Handy–Bessis bounds for the potential x⁴ + 0.5x² + 5x on x > 0

A particle is held in x > 0 by a hard wall, where ψ = 0. It has H = ½p² + V, with V = x⁴ + 0.5x² + 5x and ħ = m = 1. Bound the lowest level, E₀.

Bounds, including derived ones, are rounded outwards (lower ones down, upper ones up). Widths come from the printed numbers.

The lowest state has no node, so μₜ = ∫xᵗψ dx are the moments of a positive measure. For a test function h, (H − E)h = R with
  R = −0.5h″ + (x⁴ + 0.5x² + 5x − E)h.
At E = E₀, ∫Rψ dx = −σh(0), where σ = 0.5|ψ′| at x = 0. Taking h = xᵗ gives
  μₜ₊₄ + 0.5μₜ₊₂ + 5μₜ₊₁ − Eμₜ − 0.5t(t − 1)μₜ₋₂ + σδₜ₀ = 0
With μ₀ = 1, in terms of E, μ₁, μ₂, μ₃ and μ₄,
  σ = E − 5μ₁ − 0.5μ₂ − μ₄
  μ₅ = Eμ₁ − 5μ₂ − 0.5μ₃
  μ₆ = 1 + Eμ₂ − 5μ₃ − 0.5μ₄
  μ₇ = 3μ₁ − 0.5Eμ₁ + 2.5μ₂ + 0.25μ₃ + Eμ₃ − 5μ₄

Their Hankel matrix must be positive, also when weighted by x. For instance,
  μ₃μ₅ − μ₄² = Eμ₁μ₃ − 5μ₂μ₃ − 0.5μ₃² − μ₄² ≥ 0
  μ₄μ₆ − μ₅² = μ₄ − E²μ₁² + 10Eμ₁μ₂ + Eμ₁μ₃ − 25μ₂² − 5μ₂μ₃ + Eμ₂μ₄ − 0.25μ₃² − 5μ₃μ₄ − 0.5μ₄² ≥ 0
Where that fails, some h has R > 0 and is not negative at a wall, which the integral above forbids at E₀. At E = 5,
  h = x⁴ + 4x³ − 17x² + 15x + 0.1
  h″ = 12x² + 24x − 34
  R = x⁸ + 4x⁷ − 16.5x⁶ + 22x⁵ + 6.6x⁴ − 97.5x³ + 154.05x² − 86.5x + 16.5
R is positive for x > 0, with minimum 0.42 at x ≈ 0.472. As h > 0 too, the local energy E + R/h exceeds E, and E₀ > 5 (Barta).
At E = 6.8,
  h = x⁶ + 1000x⁵ − 4000x⁴ + 4700x³ − 150x² − 1816x + 6
  h″ = 30x⁴ + 20000x³ − 48000x² + 28200x − 300
  R = x¹⁰ + 1000x⁹ − 3999.5x⁸ + 5205x⁷ + 2843.2x⁶ − 26266x⁵ + 50616x⁴ − 43618x³ + 15943x² − 1721.2x + 109.2
R is positive for x > 0, with minimum 27 at x ≈ 0.827. Here h(0) = 6, and h changes sign at x ≈ 0.00330 and 1.29. Kept only where h < 0, so that hR < 0, the test function is a trial state of energy below E, so E₀ < 6.8.
The table has the best bounds found as more moments are used, each with an exactly checked h. Diagonalization guides the search for E. The interval's width is relative to the first excitation energy, E₁ − E₀ ≈ 6.52.

moments up to | matrix size | E₀ | width | seconds
x⁴ | 3 | ≥ −0.1 | — | 0.02
x⁶ | 4 | ≥ −0.1 | — | 0.03
x⁸ | 5 | ≥ 5.3 | — | 0.03
x¹⁰ | 6 | [6.02, 6.63] | 0.094 | 0.04
x¹² | 7 | [6.05, 6.165] | 0.018 | 0.05
x¹⁴ | 8 | [6.1498, 6.1561] | 9.7×10⁻⁴ | 0.05
x¹⁶ | 9 | [6.15087, 6.15117] | 4.6×10⁻⁵ | 0.08
x²⁰ | 11 | [6.151034, 6.1510565] | 3.5×10⁻⁶ | 0.1
x²⁴ | 13 | [6.15105220, 6.15105252] | 4.9×10⁻⁸ | 0.2

With moments up to x¹⁰: without the matrix weighted by x, only E₀ ≥ 4.3 is found. Any positive factor may multiply both the measure and the test function, which changes the recursion. With moments up to x¹⁰, and factors scaled to the diagonalized state's size:

factor | E₀ | width
exp(−x) | [5.85, 6.24] | 0.060
exp(−2x) | [6.07, 6.28] | 0.032
exp(−6x) | [6.01, 6.43] | 0.064
exp(−0.7x²) | [6.1471, 6.171] | 0.0037
exp(−2x²) | [6.145, 6.174] | 0.0044
exp(−4x²) | [−119.1, 6.9] | 19

With the factor exp(−0.7x²),
  R = −0.5h″ + 1.4xh′ + (x⁴ − 0.48x² + 5x + 0.7 − E)h
  μₜ₊₄ − 0.48μₜ₊₂ + 5μₜ₊₁ + [0.7(2t + 1) − E]μₜ − 0.5t(t − 1)μₜ₋₂ + σδₜ₀ = 0
At E = 6.145,
  h = x⁶ − 10x⁵ + 37x⁴ − 50.7x³ − 0.1x² + 36.73x + 0.002
  h′ = 6x⁵ − 50x⁴ + 148x³ − 152.1x² − 0.2x + 36.73
  h″ = 30x⁴ − 200x³ + 444x² − 304.2x − 0.2
  R = x¹⁰ − 10x⁹ + 36.52x⁸ − 40.9x⁷ − 64.905x⁶ + 230.516x⁵ − 262.715x⁴ + 144.9911x³ − 38.08646x² + 3.53715x + 0.08911
R is positive for x > 0, with minimum 0.0046 at x ≈ 0.839. Also h > 0, so E₀ > 6.145.
At E = 6.18,
  h = x⁶ + 1000x⁵ − 5000x⁴ + 7460x³ − 60x² − 5470x + 1
  h′ = 6x⁵ + 5000x⁴ − 20000x³ + 22380x² − 120x − 5470
  h″ = 30x⁴ + 20000x³ − 60000x² + 44760x − 120
  R = x¹⁰ + 1000x⁹ − 5000.48x⁸ + 6985x⁷ + 7342.92x⁶ − 32530.8x⁵ + 36714.8x⁴ − 17223.2x³ + 2810.32x² − 57.4x + 54.52
R is positive for x > 0, with minimum 2.3 at x ≈ 0.554. Here h(0) = 1, and h changes sign at x ≈ 1.83×10⁻⁴ and 1.83, so E₀ < 6.18.

moments up to | E₀ with this factor | width | seconds
x⁴ | ≥ 0.6 | — | 0.02
x⁶ | ≥ 0.6 | — | 0.1
x⁸ | [6.00, 8.0] | 0.31 | 0.03
x¹⁰ | [6.1471, 6.171] | 0.0037 | 0.05
x¹² | [6.1476, 6.1528] | 8.0×10⁻⁴ | 0.05
x¹⁴ | [6.1505, 6.15112] | 9.5×10⁻⁵ | 0.06
x¹⁶ | [6.151043, 6.151070] | 4.1×10⁻⁶ | 0.06
x²⁰ | [6.15105205, 6.15105259] | 8.3×10⁻⁸ | 0.1

Together, these bounds put E₀ in [6.15105220, 6.15105252].

Let E* be the lowest level for V = x⁴ + 0.5x² + 2.5x. With test functions exp(−0.7x²) h,
  R = −0.5h″ + 1.4xh′ + (x⁴ − 0.48x² + 2.5x + 0.7 − E)h
  μₜ₊₄ − 0.48μₜ₊₂ + 2.5μₜ₊₁ + [0.7(2t + 1) − E]μₜ − 0.5t(t − 1)μₜ₋₂ + σδₜ₀ = 0
  σ = −0.7 + E − 2.5μ₁ + 0.48μ₂ − μ₄
  μ₅ = −2.1μ₁ + Eμ₁ − 2.5μ₂ + 0.48μ₃
  μ₆ = 1 − 3.5μ₂ + Eμ₂ − 2.5μ₃ + 0.48μ₄
At E = 4.51,
  h = x⁴ − 2.88x³ − 0.15x² + 4.2x + 0.0003
  h′ = 4x³ − 8.64x² − 0.3x + 4.2
  h″ = 12x² − 17.28x − 0.3
  R = x⁸ − 2.88x⁷ − 0.63x⁶ + 8.0824x⁵ − 5.3377x⁴ − 3.5142x³ + 4.651356x² − 1.48125x + 0.148857
R is positive for x > 0, with minimum 0.0011 at x ≈ 0.249. Also h > 0, so E* > 4.51.
At E = 4.57,
  h = x⁶ − 40x⁴ + 110x³ − 2x² − 141.7x + 0.04
  h′ = 6x⁵ − 160x³ + 330x² − 4x − 141.7
  h″ = 30x⁴ − 480x² + 660x − 4
  R = x¹⁰ − 40.48x⁸ + 112.5x⁷ + 21.73x⁶ − 294.5x⁵ + 191.8x⁴ + 99.316x³ − 112.1292x² + 20.099x + 1.8452
R is positive for x > 0, with minimum 0.12 at x ≈ 0.497. Here h(0) = 0.04, and h changes sign at x ≈ 2.82×10⁻⁴ and 1.86, so E* < 4.57.
Moments up to x²⁰ put E* in [4.5285521, 4.52855380], and E* − E₀ in [−1.62250042, −1.62249840].